Supersymmetric fermions on a graph of six sites and six bonds

Spinless fermions may not occupy both ends of a bond, and the bonds are 1–2, 2–3, 3–4, 4–5, 4–6, 5–6. Pᵢ projects on the states with all neighbours of i empty, and H = Σᵢ λᵢ²Pᵢ + Σ λᵢλⱼ(Pᵢc†ᵢcⱼPⱼ + h.c.), the second sum over bonds. Find the lowest eigenvalue E₀, and the particle numbers N at which it occurs, for
  (a) λ = (1, 1, 1, 1, 1, 1)
  (b) λ = (1, 1, 2, 1, 1, 1)
  (c) λ = (3, 3, 2, 1, 3, 3)
  (d) λ = (3, 1, 2, 2, 3, 3)

(a) Q = Σ λᵢcᵢPᵢ has Q² = 0 and QQ† + Q†Q = H. So H ≥ 0, and Q pairs every state of positive energy with one of the other parity. Counting configurations by N gives Witten's index 1 − 6 + 9 − 2 = 2, so E₀ = 0. With kets listing the occupied sites, created in ascending order, Q|i⟩ = λᵢ|∅⟩ and
  Q|13⟩ = −|1⟩ + |3⟩; Q|14⟩ = −|1⟩ + |4⟩; Q|15⟩ = −|1⟩ + |5⟩; Q|16⟩ = −|1⟩ + |6⟩; Q|24⟩ = −|2⟩ + |4⟩; Q|25⟩ = −|2⟩ + |5⟩; Q|26⟩ = −|2⟩ + |6⟩; Q|35⟩ = −|3⟩ + |5⟩; Q|36⟩ = −|3⟩ + |6⟩
  Q|135⟩ = |13⟩ − |15⟩ + |35⟩; Q|136⟩ = |13⟩ − |16⟩ + |36⟩
On N = 1 to 3, Q has the ranks 1, 5, 2, whatever the λ, as rescaling each ket by the product of its λᵢ shows. A sector has as many zero-energy states as configurations, minus the ranks of Q into it and out of it. At N = 2 the number of zero-energy states is 9 − 5 − 2 = 2, such as |13⟩ − 4|14⟩ + 2|15⟩ + |16⟩ + 4|24⟩ − 3|25⟩ − |26⟩ + |35⟩. On that state Q gives the coefficients −1 + 4 − 2 − 1 on |1⟩, −4 + 3 + 1 on |2⟩, 1 − 1 on |3⟩, −4 + 4 on |4⟩, 2 − 3 + 1 on |5⟩, 1 − 1 on |6⟩, and Q† gives 1 − 2 + 1 on |135⟩, 1 − 1 on |136⟩. All these sums vanish. So E₀ = 0, and it occurs only at N = 2.

(b) Now
  Q|13⟩ = −2|1⟩ + |3⟩; Q|14⟩ = −|1⟩ + |4⟩; Q|15⟩ = −|1⟩ + |5⟩; Q|16⟩ = −|1⟩ + |6⟩; Q|24⟩ = −|2⟩ + |4⟩; Q|25⟩ = −|2⟩ + |5⟩; Q|26⟩ = −|2⟩ + |6⟩; Q|35⟩ = −|3⟩ + 2|5⟩; Q|36⟩ = −|3⟩ + 2|6⟩
  Q|135⟩ = |13⟩ − 2|15⟩ + |35⟩; Q|136⟩ = |13⟩ − 2|16⟩ + |36⟩
On N = 1 to 3, Q has the ranks 1, 5, 2. At N = 2 the number of zero-energy states is 9 − 5 − 2 = 2, such as 2|13⟩ − 7|14⟩ + 2|15⟩ + |16⟩ + 7|24⟩ − 6|25⟩ − |26⟩ + 2|35⟩. On that state Q gives the coefficients −4 + 7 − 2 − 1 on |1⟩, −7 + 6 + 1 on |2⟩, 2 − 2 on |3⟩, −7 + 7 on |4⟩, 2 − 6 + 4 on |5⟩, 1 − 1 on |6⟩, and Q† gives 2 − 4 + 2 on |135⟩, 2 − 2 on |136⟩. All these sums vanish. So E₀ = 0, and it occurs only at N = 2.

(c) Now
  Q|13⟩ = −2|1⟩ + 3|3⟩; Q|14⟩ = −|1⟩ + 3|4⟩; Q|15⟩ = −3|1⟩ + 3|5⟩; Q|16⟩ = −3|1⟩ + 3|6⟩; Q|24⟩ = −|2⟩ + 3|4⟩; Q|25⟩ = −3|2⟩ + 3|5⟩; Q|26⟩ = −3|2⟩ + 3|6⟩; Q|35⟩ = −3|3⟩ + 2|5⟩; Q|36⟩ = −3|3⟩ + 2|6⟩
  Q|135⟩ = 3|13⟩ − 2|15⟩ + 3|35⟩; Q|136⟩ = 3|13⟩ − 2|16⟩ + 3|36⟩
On N = 1 to 3, Q has the ranks 1, 5, 2. At N = 2 the number of zero-energy states is 9 − 5 − 2 = 2, such as 6|13⟩ − 93|14⟩ + 18|15⟩ + 9|16⟩ + 93|24⟩ − 22|25⟩ − 9|26⟩ + 6|35⟩. On that state Q gives the coefficients −12 + 93 − 54 − 27 on |1⟩, −93 + 66 + 27 on |2⟩, 18 − 18 on |3⟩, −279 + 279 on |4⟩, 54 − 66 + 12 on |5⟩, 27 − 27 on |6⟩, and Q† gives 18 − 36 + 18 on |135⟩, 18 − 18 on |136⟩. All these sums vanish. So E₀ = 0, and it occurs only at N = 2.

(d) Now
  Q|13⟩ = −2|1⟩ + 3|3⟩; Q|14⟩ = −2|1⟩ + 3|4⟩; Q|15⟩ = −3|1⟩ + 3|5⟩; Q|16⟩ = −3|1⟩ + 3|6⟩; Q|24⟩ = −2|2⟩ + |4⟩; Q|25⟩ = −3|2⟩ + |5⟩; Q|26⟩ = −3|2⟩ + |6⟩; Q|35⟩ = −3|3⟩ + 2|5⟩; Q|36⟩ = −3|3⟩ + 2|6⟩
  Q|135⟩ = 3|13⟩ − 2|15⟩ + 3|35⟩; Q|136⟩ = 3|13⟩ − 2|16⟩ + 3|36⟩
On N = 1 to 3, Q has the ranks 1, 5, 2. At N = 2 the number of zero-energy states is 9 − 5 − 2 = 2, such as 4|13⟩ − 31|14⟩ + 12|15⟩ + 6|16⟩ + 93|24⟩ − 44|25⟩ − 18|26⟩ + 4|35⟩. On that state Q gives the coefficients −8 + 62 − 36 − 18 on |1⟩, −186 + 132 + 54 on |2⟩, 12 − 12 on |3⟩, −93 + 93 on |4⟩, 36 − 44 + 8 on |5⟩, 18 − 18 on |6⟩, and Q† gives 12 − 24 + 12 on |135⟩, 12 − 12 on |136⟩. All these sums vanish. So E₀ = 0, and it occurs only at N = 2.